Josephson array at offset charge 2/5 on the Laves graph: moment bootstrap

On the infinite Laves graph (the cubic (10,3)-a net), each site has a phase θ and an integer charge n = −i∂/∂θ. A site has 3 neighbours. With ν = n − 2/5 and θ_ij = θ_i − θ_j,
H = ½ Σ ν_i² − (1/3) Σ_⟨ij⟩ cos θ_ij.
Bound the ground-state energy per site, e.

Bounds and proved ranges are rounded outwards (lower ends down, upper ends up). Gaps come from the rounded bounds.

A first lower bound is an uncertainty relation. Let C + iS = (1/3) Σ_j exp i(θ − θ_j) around a site, so that C² + S² ≤ 1. For A = ν − i(0.6)S, A†A ≥ 0 reads ν² ≥ 0.6C − 0.36S². A site's energy is at least ½ν² − ½C ≥ 0.18C² − 0.2C − 0.18, so e ≥ −53/225. Using instead ν² ≥ 0.16 and C ≤ 1 gives −0.42.

Trial states give the upper bounds −0.0658 from a mean-field product with ⟨n⟩ = 0.39 and |⟨exp iθ⟩| = 0.70; −0.0746 from a product of clusters of 4 sites.

The bootstrap works with the moments of a large periodic lattice's ground state, which stays a ground state when averaged over the space group, complex conjugation and the global phase. Let 1 be a neighbour of site 0, with a prime for another such neighbour, and average over the choices. Products are Weyl-ordered. Then
e = ½⟨ν²⟩ − ½⟨cos(θ₀ − θ₁)⟩.
Minimizing this under constraints that the ground state obeys gives a lower bound. For any operators O, the matrix ⟨O†O′⟩ is positive (positivity), and ⟨[H, O]⟩ = 0 (stationarity). As no O can lower the energy, the matrix G(O, O′) = ½⟨O†[H, O′] + O′†[H, O]⟩ is positive too (stability). For example,
⟨[H, ν₀ exp i(θ₀ − θ₁)]⟩ = −1/6 − (1/3)⟨cos(θ₁ − θ₁′)⟩ − ⟨ν₀ν₁ cos(θ₀ − θ₁)⟩ + ⟨ν₀² cos(θ₀ − θ₁)⟩ + (1/6)⟨cos(2θ₀ − 2θ₁)⟩ + (1/3)⟨cos(2θ₀ − θ₁ − θ₁′)⟩ = 0
G(exp(iθ), exp(iθ)) = 1/2 + ⟨ν⟩
G(exp(−iθ), exp(−iθ)) = 1/2 − ⟨ν⟩
G(exp i(θ₀ − θ₁), exp i(θ₀ − θ₁)) = 1

The first rung is positivity for the operators 1, ν₀, and ν_j and exp ±iθ_0j for the 3 neighbours j of site 0. Later rungs add stationarity and stability, which grow with the moments in use, and these groups of operators (not counting any that the first rung has):
phases (22 operators): exp iθ within three steps
far (54 operators): ν and exp iθ_ij on bonds with an end within two steps
two-step (18 operators): exp iθ_ik for two-step paths ijk that contain site 0
doubles (36 operators): exp 2iθ_ij on bonds with an end within one step, and exp ±i(θ_ji + θ_jk) for paths ijk that contain site 0
kicks (112 operators): exp iθ_i times 1, ν_i, ν_j or exp iθ_ij, and adjoints, on the same bonds
currents (36 operators): ν_i exp ±iθ_ij there
integers: ⟨O†N(N − 1)O′⟩ is positive for phase factors O, as N = n₀ or n₀ + n_j is a whole number
Each dual certificate is checked in interval arithmetic. Its residual is controlled by a priori bounds from ⟨ν²⟩ ≤ 1.2, which holds because e is at most the energy of n = 0.

Each row keeps the earlier constraints. Where there was a choice, the first column shows the gap that each candidate would leave, and the best was taken. Gaps to −0.0746 are relative to the best trial state's gain over the state n = 0, which is 0.08 + 0.0746 = 0.1546.
gap if added | added | moments | largest matrix | e ≥ | gap | seconds (other candidates excluded)
– | first rung | 10 | 11 | −0.1950 | 78% | 0.02
phases 78%, far 68%, two-step 64%, doubles 53%, kicks 39%, currents 42%, integers 76%, stationarity 78%, stability 78% | kicks | 149 | 56 | −0.1351 | 39% | 0.1
phases 39%, far 39%, two-step 39%, doubles 39%, currents 38%, integers 33%, stationarity 38%, stability 39% | integers | 212 | 56 | −0.1260 | 33% | 0.2
phases 33%, far 33%, two-step 33%, doubles 33%, currents 26%, stationarity 31%, stability 33% | currents | 257 | 56 | −0.1153 | 26% | 0.2
phases 26%, far 26%, two-step 25%, doubles 25%, stationarity 26%, stability 26% | two-step | 435 | 65 | −0.1127 | 25% | 0.5
phases 25%, far 24%, doubles 23%, stationarity 24%, stability 25% | doubles | 555 | 101 | −0.1103 | 23% | 0.6
phases 23%, far 22%, stationarity 23%, stability 23% | far | 1020 | 155 | −0.1084 | 22% | 2
phases 22%, stationarity 21%, stability 22% | stationarity | 1020 | 155 | −0.1069 | 21% | 3
phases 21%, stability 21% | phases | 1071 | 155 | −0.1069 | 21% | 4
– | stability | 1452 | 155 | −0.1069 | 21% | 7
The last rung has 68 stationarity equations. Its gap is 29% without integers, 27% without currents, 23% without far, 23% without two-step, 22% without doubles, 22% without stationarity and still 21% without any one of kicks, phases or stability.

Some optimal moments of the first and last rungs follow. They are uncertified, and quantities at an optimum use their unrounded values. Extremizing a moment on the last rung, with the energy held below the best trial state's, proves a range for it. A dash marks a first-rung moment that isn't in e, or a range that wasn't calculated.
moment | first rung | last rung | proved range
⟨ν⟩ | – | −0.02 | −0.23 to 0.20
⟨ν²⟩ | 0.19 | 0.33 | 0.26 to 0.46
⟨cos(θ₀ − θ₁)⟩ | 0.58 | 0.54 | 0.41 to 0.61
⟨ν₀ν₁⟩ | – | −0.075 | –
⟨cos(2θ₀ − 2θ₁)⟩ | – | 0.076 | –
The mean charge ⟨n⟩ = ⟨ν⟩ + 2/5 is strictly between 0 and 1, which excludes a Mott insulator of integer filling. In all, −0.1069 ≤ e ≤ −0.0746. Fitted to the last rung's moments, the operator A ≈ ν₀ + 0.023 − 0.39i Σ_j sin θ_0j + 0.076i Σ_j sin 2θ_0j has ⟨A†A⟩ = 0.031 before rounding, against 0.33 for its first term alone, so its square is a nearly tight constraint.

With kicks, integers, currents, two-step and doubles added, at other Josephson couplings:
factor | e ≥ | trial state's e | ⟨ν⟩
1/4 | 0.0660 | 0.0748 | −0.41 to 0.02
1/2 | 0.016 | 0.037 | −0.34 to 0.19
2 | −0.420 | −0.353 | −0.37 to 0.37
4 | −1.143 | −1.078 | −0.36 to 0.36